Ground-state bootstrap of a soft mode with three components

On the whole of ℝ³, with ħ = 1, H = ½(p_x² + p_y² + p_z²) + V and
  V = −0.25(x² + y² + z²) + (x² + y² + z²)² − (x²y² + x²z² + y²z²) + 0.25(x² + y² + z²)³ − (x + y + z) + 2x.
Bound the ground energy E₀ on both sides.

Bounds, including derived ones, are rounded outwards (lower ones down, upper ones up). Widths, growth factors and percentages come from the printed numbers, and keep two significant digits.

Expanded, V = 0.25x⁶ + 0.75x⁴y² + 0.75x⁴z² + 0.75x²y⁴ + 1.5x²y²z² + 0.75x²z⁴ + 0.25y⁶ + 0.75y⁴z² + 0.75y²z⁴ + 0.25z⁶ + x⁴ + x²y² + x²z² + y⁴ + y²z² + z⁴ − 0.25x² − 0.25y² − 0.25z² + x − y − z. The ground state is invariant under (y, z) → (z, y) and (x, y) → (−y, −x). The partial derivatives of V are
  V_x = 1.5x⁵ + 3x³y² + 3x³z² + 1.5xy⁴ + 3xy²z² + 1.5xz⁴ + 4x³ + 2xy² + 2xz² − 0.5x + 1
  V_y = 1.5x⁴y + 3x²y³ + 3x²yz² + 1.5y⁵ + 3y³z² + 1.5yz⁴ + 2x²y + 4y³ + 2yz² − 0.5y − 1
  V_z = 1.5x⁴z + 3x²y²z + 3x²z³ + 1.5y⁴z + 3y²z³ + 1.5z⁵ + 2x²z + 2y²z + 4z³ − 0.5z − 1
Stationarity, ⟨[H, O]⟩ = 0, gives
  O = xp_x: ⟨p_x²⟩ = 1.5⟨x⁶⟩ + 3⟨x⁴y²⟩ + 3⟨x⁴z²⟩ + 1.5⟨x²y⁴⟩ + 3⟨x²y²z²⟩ + 1.5⟨x²z⁴⟩ + 4⟨x⁴⟩ + 2⟨x²y²⟩ + 2⟨x²z²⟩ − 0.5⟨x²⟩ + ⟨x⟩
  O = p_x: 1.5⟨x⁵⟩ + 3⟨x³y²⟩ + 3⟨x³z²⟩ + 1.5⟨xy⁴⟩ + 3⟨xy²z²⟩ + 1.5⟨xz⁴⟩ + 4⟨x³⟩ + 2⟨xy²⟩ + 2⟨xz²⟩ − 0.5⟨x⟩ + 1 = 0
So E₀ = ⟨ε⟩, with ε = x⁶ + 3x⁴y² + 3x⁴z² + 3x²y⁴ + 6x²y²z² + 3x²z⁴ + y⁶ + 3y⁴z² + 3y²z⁴ + z⁶ + 3x⁴ + 3x²y² + 3x²z² + 3y⁴ + 3y²z² + 3z⁴ − 0.5x² − 0.5y² − 0.5z² + 1.5x − 1.5y − 1.5z.

Every state has ⟨O†O⟩ ≥ 0, and the ground state also has ⟨O†[H, O]⟩ ≥ 0, as O cannot lower its energy.

Give weight 1 to x, y and z and weight 3 to each momentum. Both conditions, for all O up to a total weight, and stationarity, for products of two such O, form a semidefinite program in the moments. Its least and greatest ⟨H⟩ bound E₀, and its duals are checked exactly. The width between the bounds is relative to the zero-point energy, E₀ − min V ≈ 3.24.

constraints | free moments | lower | upper | width | seconds
⟨V⟩ with position moments only | 22 | −1.2118 | none | — | 0.03
weight 3, without ⟨O†[H, O]⟩ ≥ 0 | 21 | 1.996 | none | — | 0.05
weight 3 (23 operators) | 28 | 1.996 | 2.65 | 0.20 | 0.1
weight 4 (47 operators) | 62 | 2.0232 | 2.0330 | 0.0030 | 0.7
weight 5 (86 operators) | 114 | 2.02947 | 2.02978 | 9.6×10⁻⁵ | 5
weight 6 (150 operators) | 183 | 2.0296219 | 2.0296294 | 2.3×10⁻⁶ | 35

Trial states give E₀ ≤ 2.056 (Hartree product) and E₀ ≤ 2.0296255 (24 oscillator states a variable). The bootstrap's upper bound passes the first at weight 4.

With constraints left out at weight 4, each bound's distance from the opposite end of the best interval, [2.0296219, 2.0296255], grows by the factor in brackets:

restriction | lower | upper
momenta appear in no product | 2.011 (×2.9) | 2.50 (×140)
no O above weight 3 mixes variables | 2.006 (×3.7) | 2.30 (×80)
no O above weight 3 mixes three variables | 2.0219 (×1.2) | 2.0346 (×1.5)
⟨O†O⟩ only without momenta | 0.41 (×250) | 2.60 (×170)
⟨O†O⟩ only to weight 3 | 1.996 (×5.2) | 2.47 (×130)

The same constraints bound other means. The further columns are uncertified.

mean of | certified at weight 4 | a loose optimum at weight 3, without ⟨O†[H, O]⟩ ≥ 0 | Hartree product state
x | [−0.1973, −0.1944] | −0.20 | −0.19
x² | [0.2510, 0.2536] | 0.26 | 0.25
xy | [−0.0352, −0.0332] | −0.033 | −0.036
x⁴ | [0.1667, 0.1732] | 0.15 | 0.16
p_x² | [1.2033, 1.2118] | 1.20 | 1.22

O = y − z + 0.08xy − 0.08xz − 0.1y² + 0.1z² − 0.02x²y + 0.02x²z − 0.02xy² + 0.02xz² has zero mean, ⟨O[H, O]⟩ ≤ 0.898 and ⟨O²⟩ ≥ 0.3906, so E₁ − E₀ ≤ 2.300 (diagonalization gives 2.257). The variance of x is at least 0.212, so the dipole sum rule makes its polarizability at least 4 × 0.212² ≥ 0.179. A Gaussian with variances 0.2, 0.2 and 0.2, centred at (−0.18, 0.18, 0.18), gives E₀ ≤ 2.1248, above the best upper bound by 2.9% of the zero-point energy.